Local-energy lower bounds in the singlet M = 0⁺ sector of charges −1, −1, +3 with masses 1, 1, 0.5 in a plane

Particles 1, 2 and 3 have charges −1, −1, +3 and masses 1, 1, 0.5, and move in a continuous plane, with 1/r potentials. The first two are identical, with spin ½. With ħ = 1,
H = p₁²/2 + p₂²/2 + p₃² − 3/r₁ − 3/r₂ + 1/r₁₂,
where r₁ and r₂ are measured from particle 3 and p₃ = −p₁ − p₂.
The singlet M = 0⁺ sector has angular momentum 0, even parity under reflection and symmetry in the positions of 1 and 2. Its continuum starts at E∞ = −6, the 1s energy of the pair (1, 3), whose reduced mass is 1/3. Bound the bottom E₁ of its spectrum from below without knowing any higher level, with gaps relative to the binding energy B = E∞ − E₁.

Bounds and the final range are rounded outwards (lower ends down, upper ends up). Gaps come from the printed numbers.

Barta's inequality. Take φ = exp(−S), which needn't be normalizable. Writing ψ = φf gives ⟨H⟩ = ∫ |φ|² Σᵢ|∇ᵢf|²/(2mᵢ) + ⟨Hφ/φ⟩, so E₁ is at least the infimum of the local energy Hφ/φ = V + Σᵢ(ΔᵢS − |∇ᵢS|²)/(2mᵢ). The poles of the potential V cancel if S's slope in each distance is exactly that pair's reduced mass times its attraction, divided by ½ (in a plane), here (1/3) × 3/0.5 and −0.5 × 1/0.5. That gives S₀ = 2r₁ + 2r₂ − r₁₂ and, with θᵢ the angle at particle i,
Hφ/φ = −13 + 2 cos θ₁ + 2 cos θ₂ − 8 cos θ₃.
This is least on a straight line, since a stationary triangle would need all three cosines' coefficients to share a strict sign. With particle 1, 2 or 3 in the middle it is −21, −21 or −1, so E₁ ≥ −21. Dropping the repulsion and p₃² gives −36, which is worse. From above, 154 Hylleraas terms give E₁ ≤ −10.4273, which sets the scale B ≈ 4.427.

Cubic corrections. Take S = S₀ + P/(ℓ² + r₁² + r₂²) with ℓ = 1, where the cubic P leaves those slopes unchanged wherever two particles meet. Hφ/φ is concave in P, so the best P solves a convex problem. Its terms were dropped one at a time, always the one least missed on a sample of triangles. The table admits them in the reverse order, and gives the best bound so far:
term added | E₁ ≥ | gap/B
r₁₂² | −21 | 2.4
(r₁³ + r₂³) | −16.87 | 1.5
(r₁ + r₂)(r₁r₂ − r₁₂²) | −16.06 | 1.3
[r₁r₂(r₁ + r₂ − r₁₂) + r₁₂(r₁² + r₂²)/2] | −16.01 | 1.3
r₁₂³ | −14.85 | 1.0
(r₁² + r₂²) | −14.7 | 0.97
With all the terms, ℓ = 0.2 gives −17.25, ℓ = 0.6 gives −15.08 and ℓ = 3 gives −16.91.

Certificates. Clearing denominators turns Hφ/φ − E into a polynomial of degree 11, and its Bernstein coefficients are checked to be nonnegative on boxes of size and shape that cover all triangles, however large. With P's coefficients rounded, which can cost a little,
P = 1.6r₁₂² − 0.78(r₁³ + r₂³) proves E₁ ≥ −16.96;
P = 1.6r₁₂² − 0.46(r₁³ + r₂³) − 0.12(r₁ + r₂)(r₁r₂ − r₁₂²) proves E₁ ≥ −16.2;
P = 0.15(r₁² + r₂²) + 1.7r₁₂² − 1.3(r₁³ + r₂³) − 0.87r₁₂³ − 1.1(r₁ + r₂)(r₁r₂ − r₁₂²) + 1.7[r₁r₂(r₁ + r₂ − r₁₂) + r₁₂(r₁² + r₂²)/2] proves E₁ ≥ −14.94. On a few triangles, the local energy of S₀ compares as follows with that for the last P, whose three parts use the unrounded slopes:
r₁, r₂, r₁₂ | Hφ/φ for S₀ | S's three slopes | V | terms linear in S | quadratic term | Hφ/φ
0.3, 0.6, 0.6 | −12.8 | 1.99, 1.44, 0.631 | −13.3 | 12.2 | −12.0 | −13.1
0.3, 0.6, 0.9 | −1.0 | 2.00, 1.44, 0.934 | −13.9 | 10.4 | −7.4 | −10.9
0.3, 1.5, 1.2 | −21.0 | 2.14, 0.441, 0.886 | −11.17 | 12.44 | −8.32 | −7.05
0.6, 3, 3 | −11.6 | 2.25, 0.392, 0.483 | −5.7 | 5.9 | −8.5 | −8.3
0.9, 1.2, 1.5 | −10.2 | 1.50, 0.859, 0.918 | −5.17 | 0.85 | −6.78 | −11.10
1.8, 2.4, 3 | −10.2 | 1.58, 0.827, 0.474 | −2.6 | 0.1 | −5.8 | −8.3

What holds the cubic bound down at ℓ = 1. The dual optimum (uncertified) is a distribution over the triangles where Hφ/φ is least, here with r₁ ≤ r₂. Each row merges nearby triangles and shows the heaviest:
weight | r₁, r₂, r₁₂
38% | 0.251, 0.251, ≈ 0 (flat)
32% | 0.62, 0.62, 1.07
11% | infinitely large, as 1.00 : 1.00 : ≈ 0 (flat)
10% | ≈ 0, 0.463, 0.463 (flat)
9% | infinitely large, as ≈ 0 : 1.00 : 1.00 (flat)
< 1% | all others

Higher degrees. Take S = S₀ + P/(ℓ² + r₁² + r₂²)ⁿ, with P of degree 2n + 1 and ℓ from a coarse scan:
n | coefficients | ℓ | E₁ ≥ | gap/B | seconds
1 | 6 | 1 | −14.7 | 0.97 | 0.3
2 | 23 | 0.8 | −11.278 | 0.19 | 1
3 | 55 | 0.6 | −10.636 | 0.047 | 5
4 | 106 | 0.4 | −10.4839 | 0.013 | 20
So −10.4839 ≤ E₁ ≤ −10.4273. The binding energy lies between 4.4273 and 4.4839.